Ground-state phase diagram of the hard-core lattice gas on the checkerboard lattice

The infinite checkerboard lattice consists of the integer points (x, y) with x + y odd, with metric R² = x² + y². Only symmetries that also keep the grid of points with x and y both even count. Each site has an occupation n = 0 or 1, and H = Σ V nᵢnⱼ − Σ μ nᵢ, counting each pair once, with couplings labelled by symmetry class. No two particles may form a pair of class 1.

class | R² | example | pairs per site
1 | 2 | (1,0) to (0,1) | 2
2 | 4 | (−1,0) to (1,0) | 1
2′ | 4 | (0,1) to (2,1) | 1

Bound the ground-state energy per site, E₀, for all real V₂, V₂′ and μ.

With spatial averages θ = ⟨n⟩ and P = ⟨nᵢnⱼ⟩, the energy per site is E = −μθ + V₂P₂ + V₂′P₂′. An inequality that holds in every state of a small cluster can be averaged over all the cluster's symmetry images. That makes it a linear constraint on these moments in any configuration, periodic or not. Below, a, b, c, … are the values on a cluster's sites, in order, and brackets give the classes of their pairs.

On the pair a (−1,0), b (1,0) [in class 2], L₁ = ⟨b(1−a)⟩ = θ − P₂ ≥ 0.
On (0,1), (2,1) [in class 2′], L₂ = ⟨b(1−a)⟩ = θ − P₂′ ≥ 0.
On the square a (1,0), b (0,1), c (2,1), d (1,2) [ab, ac, bd, cd excluded; ad, bc in class 2′], the integer N = a+b+c+d has ⟨N⟩ = 4θ and ⟨N²⟩ = 4θ + 4P₂′, so (N−1)(N−2) ≥ 0 gives L₃ = 1 − 4θ + 2P₂′ ≥ 0.
On the square a (0,−1), b (−1,0), c (1,0), d (0,1) [ab, ac, bd, cd excluded; ad, bc in 2], N = a+b+c+d has ⟨N⟩ = 4θ and ⟨N²⟩ = 4θ + 4P₂, so (N−1)(N−2) ≥ 0 gives L₄ = 1 − 4θ + 2P₂ ≥ 0.

These, with the obvious P₂ ≥ 0 and P₂′ ≥ 0, enclose a polytope with 5 vertices. As E is linear, its least value at a vertex bounds E₀ from below.

vertex | k with Lₖ = 0 | θ | P₂ | P₂′ | E
I | 1, 2, 3, 4 | 1/2 | 1/2 | 1/2 | (V₂ + V₂′ − μ)/2
II | 1, 2 | 0 | 0 | 0 | 0
III | 1, 3 | 1/4 | 1/4 | 0 | (V₂ − μ)/4
IV | 2, 4 | 1/4 | 0 | 1/4 | (V₂′ − μ)/4
V | 3, 4 | 1/4 | 0 | 0 | −μ/4

Periodic structures realize these:
I: particles only where x ≡ 1 mod 2 (2-site cell).
II: the empty lattice.
III: particles only where y ≡ 0 mod 4 (4-site cell).
IV: particles only where y ≡ 1 mod 4 (4-site cell).
V: particles only at (1,0), with periods (2,2), (2,−2) (4-site √2×√2 cell).

As all 5 are realized, the bound is always exact. A realized vertex is a ground state wherever no adjacent vertex (in brackets) is lower:
I: μ ≥ V₂ + V₂′ (II), μ ≥ V₂ + 2V₂′ (III), μ ≥ 2V₂ + V₂′ (IV), μ ≥ 2V₂ + 2V₂′ (V).
II: V₂ + V₂′ ≥ μ (I), V₂ ≥ μ (III), V₂′ ≥ μ (IV), μ ≤ 0 (V).
III: V₂ + 2V₂′ ≥ μ (I), μ ≥ V₂ (II), V₂ ≤ 0 (V).
IV: 2V₂ + V₂′ ≥ μ (I), μ ≥ V₂′ (II), V₂′ ≤ 0 (V).
V: 2V₂ + 2V₂′ ≥ μ (I), μ ≥ 0 (II), V₂ ≥ 0 (III), V₂′ ≥ 0 (IV).

The last table starts from the box in which each moment has its own range, and admits the Lₖ by cluster size. It counts the region's vertices and those that a structure realizes. The searches whose results were kept took under 0.01 s, with candidate clusters and inequalities already listed.

inequalities | vertices | realized | relative volume
none | 8 | 1 | 96.0
up to 2 sites | 5 | 1 | 32.0
up to 4 sites | 5 | 5 | 1.00